Width of the second band of the optical superlattice −4 cos 8x − 2.5 cos 10x

An atom on the infinite line has H = −d²/dx² + V with V = −4 cos 8x − 2.5 cos 10x, of period π, in recoil units. Bound the width of band 2, counting the lowest as 1.

Bounds are rounded outwards (lower ones down, upper ones up). Percentages, and bounds on the width for this V, come from the printed numbers.

V is even, so by Floquet theory gap n lies between the levels aₙ and bₙ that grow out of cos nx and sin nx. Band 2 runs from max(a₁, b₁) to min(a₂, b₂), and bounding all four as below shows that these are b₁ and b₂. Adding the amplitudes gives V ≥ v = −6.5.

b₁ is the lowest level among sin x, sin 3x, sin 5x, …, where
V sin x = 2 sin 7x − 0.75 sin 9x − 1.25 sin 11x
V sin 3x = 2 sin 5x + 1.25 sin 7x − 2 sin 11x − 1.25 sin 13x
V sin 5x = 2 sin 3x + 1.25 sin 5x − 2 sin 13x − 1.25 sin 15x
Twice the mean of f(H − E)g, for f and g up to sin 5x, is the matrix

  [1 − E, 0, 0]
  [0, 9 − E, 2]
  [0, 2, 26.25 − E]

At E = 1.01 its pivots in Gaussian elimination (exact in sign) are −0.0100, 7.99 and 24.7. As one is negative, min–max gives b₁ < 1.01. On the omitted waves H − E ≥ q² + v − E, where q ≥ 7 is the wave number. So the Schur complement is at least the matrix minus Σ uuᵀ/(q² + v − E), with u each wave's column of couplings. For the lower bound take E = 0.88:

omitted | u | denominator
sin 7x | (2, 1.25, 0) | 49 − 6.5 − 0.88 = 41.62
sin 9x | (−0.75, 0, 0) | 81 − 6.5 − 0.88 = 73.62
sin 11x | (−1.25, −2, 0) | 121 − 6.5 − 0.88 = 113.62
sin 13x | (0, −1.25, −2) | 169 − 6.5 − 0.88 = 161.62
sin 15x | (0, 0, −1.25) | 225 − 6.5 − 0.88 = 217.62

The entries that change are
(1, 1): 0.12 − 4/41.62 − 0.5625/73.62 − 1.5625/113.62 ≈ 0.0025
(1, 2): 0 − 2.5/41.62 − 2.5/113.62 ≈ −0.0821
(2, 2): 8.12 − 1.5625/41.62 − 4/113.62 − 1.5625/161.62 ≈ 8.0376
(2, 3): 2 − 2.5/161.62 ≈ 1.9845
(3, 3): 25.37 − 4/161.62 − 1.5625/217.62 ≈ 25.3381

The pivots become 0.00250, 5.34 and 24.6. As none is negative, b₁ ≥ 0.88.

b₂ is the lowest level among sin 2x, sin 4x, sin 6x, …, where
V sin 2x = 2 sin 6x + 1.25 sin 8x − 2 sin 10x − 1.25 sin 12x
V sin 4x = 2 sin 4x + 1.25 sin 6x − 2 sin 12x − 1.25 sin 14x
V sin 6x = 2 sin 2x + 1.25 sin 4x − 2 sin 14x − 1.25 sin 16x
Up to sin 6x the matrix is

  [4 − E, 0, 2]
  [0, 18 − E, 1.25]
  [2, 1.25, 36 − E]

At E = 3.88 its pivots are 0.120, 14.1 and −1.32. As one is negative, b₂ < 3.88. For the lower bound take E = 3.78:

omitted | u | denominator
sin 8x | (1.25, 0, 0) | 64 − 6.5 − 3.78 = 53.72
sin 10x | (−2, 0, 0) | 100 − 6.5 − 3.78 = 89.72
sin 12x | (−1.25, −2, 0) | 144 − 6.5 − 3.78 = 133.72
sin 14x | (0, −1.25, −2) | 196 − 6.5 − 3.78 = 185.72
sin 16x | (0, 0, −1.25) | 256 − 6.5 − 3.78 = 245.72

The entries that change are
(1, 1): 0.22 − 1.5625/53.72 − 4/89.72 − 1.5625/133.72 ≈ 0.13465
(1, 2): 0 − 2.5/133.72 ≈ −0.01870
(2, 2): 14.22 − 4/133.72 − 1.5625/185.72 ≈ 14.18167
(2, 3): 1.25 − 2.5/185.72 ≈ 1.23654
(3, 3): 32.22 − 4/185.72 − 1.5625/245.72 ≈ 32.19210

The pivots become 0.135, 14.2 and 2.32. As none is negative, b₂ ≥ 3.78.

So 2.77 ≤ b₂ − b₁ ≤ 3. With other numbers of waves in each sector:

waves | b₁ | b₂ | uncertainty/width | time
1 | [0.88, 1.01] | [3.75, 4.01] | 13% | 2 ms
2 | [0.88, 1.01] | [3.75, 4.01] | 13% | 2 ms
3 | [0.88, 1.01] | [3.789, 3.876] | 7.5% | 2 ms
4 | [0.894, 0.917] | [3.792, 3.850] | 2.8% | 2 ms
5 | [0.895, 0.910] | [3.795, 3.808] | 0.97% | 3 ms
6 | [0.896101, 0.896143] | [3.79633, 3.79647] | 0.0063% | 3 ms
7 | [0.896101, 0.896142] | [3.796334, 3.796399] | 0.0037% | 2 ms
8 | [0.8961026, 0.8961102] | [3.7963358, 3.7963418] | 0.00047% | 2 ms

The width therefore lies in [2.9002256, 2.9002392], about 97% of the free value 4 − 1.

A band's Wannier function is centred on x = 0 if its two edges have the same parity, and on π/2 otherwise (Kohn, Zak). Certified with up to 24 waves, and rounded outwards:

band | bottom | top | centre
1 | a₀ ≥ −0.1581 | a₁ ≤ 0.7717 | 0
2 | b₁ ≥ 0.8961 | b₂ ≤ 3.7964 | 0
3 | a₂ ≥ 3.7983 | a₃ ≤ 8.6472 | 0
4 | b₃ ≥ 8.6919 | a₄ ≤ 13.8902 | π/2

Changing one amplitude:

amplitude of cos 10x | width of band 2
2.5 | [2.90, 2.91]
0 | [2.96, 2.97]
−1.25 | [2.93, 2.94]
−2.5 | [2.90, 2.91]
−5 | [2.82, 2.83]
−7.5 | [2.74, 2.75]